Borromean windows of AAAAB and its parts, in Yukawa wells

Particles move in the three-dimensional continuum at zero total momentum, with H = Σkᵢpᵢ² + gΣxᵢⱼ v(rᵢⱼ), p = −i∇ and v(r) = −exp(−r)/r. Here k = ħ²/2m is 1 for A and 1/2 for B, and x is 0 for AA and 1 for AB. Like particles are bosons. For AAB, AAAB and AAAAB, numbered as written, bound the critical g above which H has negative spectrum. Which can be bound while none of their parts is?

Bounds are rounded outwards (lower ones down, upper ones up). The table's ratios come from the printed bounds, and are also rounded outwards.

Counting nodes at zero energy shows that p² + gv first binds at g₀ ∈ [1.6798, 1.6799]. So a pair binds at g₀(kᵢ + kⱼ)/x, which is in [2.519, 2.520] for AB.
If the kinetic energy T is at least Σaᵢⱼpᵢⱼ², with each pᵢⱼ conjugate to rᵢⱼ, then H ≥ 0 for g ≤ g₀ min(a/x). The naive shares (kᵢ + kⱼ)/(number of bodies − 1) drop each pair's overall motion, and Hall and Post's (kᵢ + kⱼ)(mᵢ + mⱼ)/Σm do not. Better still, take a simplex with squared edges Dᵢⱼ, put (Dⱼₗ − Dᵢₗ)/2Dᵢⱼ of each spectator's pₗ into pᵢⱼ, match T whenever pᵢ = −pⱼ and the rest vanish, and tune D until a is nearly proportional to x. Shares and their equations are exact rationals, used unrounded, and decimals of a/x are rounded down. In the other direction, a trial state has negative energy above g = ⟨T⟩/⟨−Σxv⟩.

AAB. For AB, the naive a/x = 3/4 gives 1.259, and Hall and Post's 9/8 gives 1.889. Edges D₁₂ = 43 and D₁₃ = 26 give p₁₂ = (p₁ − p₂)/2 and p₁₃ = (p₁ − p₃)/2 − (17/52)p₂. Matching needs
a₁₂ + 1.3676 a₁₃ ≈ 2
(1/4) a₁₂ + 1.0300 a₁₃ ≈ 1.5
so T ≈ 0.01236 p₁₂² + 1.453 (p₁₃² + p₂₃²). Now a/x ≥ 1.453, and nothing binds up to 2.440. A Gaussian with ⟨r²⟩ ≈ (6.71, 4.05) has ⟨T⟩ ≤ 1.621 and ⟨Σxv⟩ ≤ −0.4102, so its energy is negative from g = 3.952.

AAAB. For AB, the naive a/x = 1/2 gives 0.839, and Hall and Post's 9/10 gives 1.511. Edges D₁₂ = 67 and D₁₄ = 40 give p₁₂ = (p₁ − p₂)/2 and p₁₄ = (p₁ − p₄)/2 − (27/80)(p₂ + p₃). Matching needs
(3/2) a₁₂ + 1.4028 a₁₄ ≈ 2
(1/2) a₁₂ + 1.0528 a₁₄ ≈ 1.5
so T ≈ 0.001602 (p₁₂² + p₁₃² + p₂₃²) + 1.424 (p₁₄² + p₂₄² + p₃₄²). Now a/x ≥ 1.423, and nothing binds up to 2.390. A Gaussian with ⟨r²⟩ ≈ (6.78, 4.05) has ⟨T⟩ ≤ 2.377 and ⟨Σxv⟩ ≤ −0.6153, so its energy is negative from g = 3.864.

AAAAB. For AB, the naive a/x = 3/8 gives 0.629, and Hall and Post's 3/4 gives 1.259. Edges D₁₂ = 49 and D₁₅ = 29 give p₁₂ = (p₁ − p₂)/2 and p₁₅ = (p₁ − p₅)/2 − (10/29)(p₂ + p₃ + p₄). Matching needs
2 a₁₂ + 1.4275 a₁₅ ≈ 2
(3/4) a₁₂ + 1.0722 a₁₅ ≈ 1.5
so T ≈ 0.003045 (p₁₂² + p₁₃² + p₁₄² + p₂₃² + p₂₄² + p₃₄²) + 1.397 (p₁₅² + p₂₅² + p₃₅² + p₄₅²). Now a/x ≥ 1.396, and nothing binds up to 2.345. A Gaussian with ⟨r²⟩ ≈ (6.84, 4.05) has ⟨T⟩ ≤ 3.113 and ⟨Σxv⟩ ≤ −0.8204, so its energy is negative from g = 3.795.

Sums of correlated Gaussians (their number and time in brackets) give upper bounds. A cluster also has negative spectrum once any part of it does, which gives the better upper bound 2.520 for AAB (from AB) and 2.520 for AAAB (from AB). The last column is the critical g relative to the g at which one of the cluster's pairs first binds, so it is at most 1.
cluster | critical g ≥ | ≤, small basis | ≤, large basis | ratio
AAB | 2.440 | 2.536 (8, 0.1 s) | 2.523 (32, 1.4 s) | [0.968, 1.000]
AAAB | 2.390 | 2.553 (6, 0.3 s) | 2.524 (28, 3.0 s) | [0.948, 1.000]
AAAAB | 2.345 | 2.573 (6, 1.2 s) | 2.515 (28, 23 s) | [0.930, 0.999]
For AAB no window below the pair's 2.519 is proved. For AAAB no window below the pair's 2.519 is proved. AAAAB has negative spectrum before any pair does, but AAAB is only excluded up to 2.390, so which of them binds first is undecided.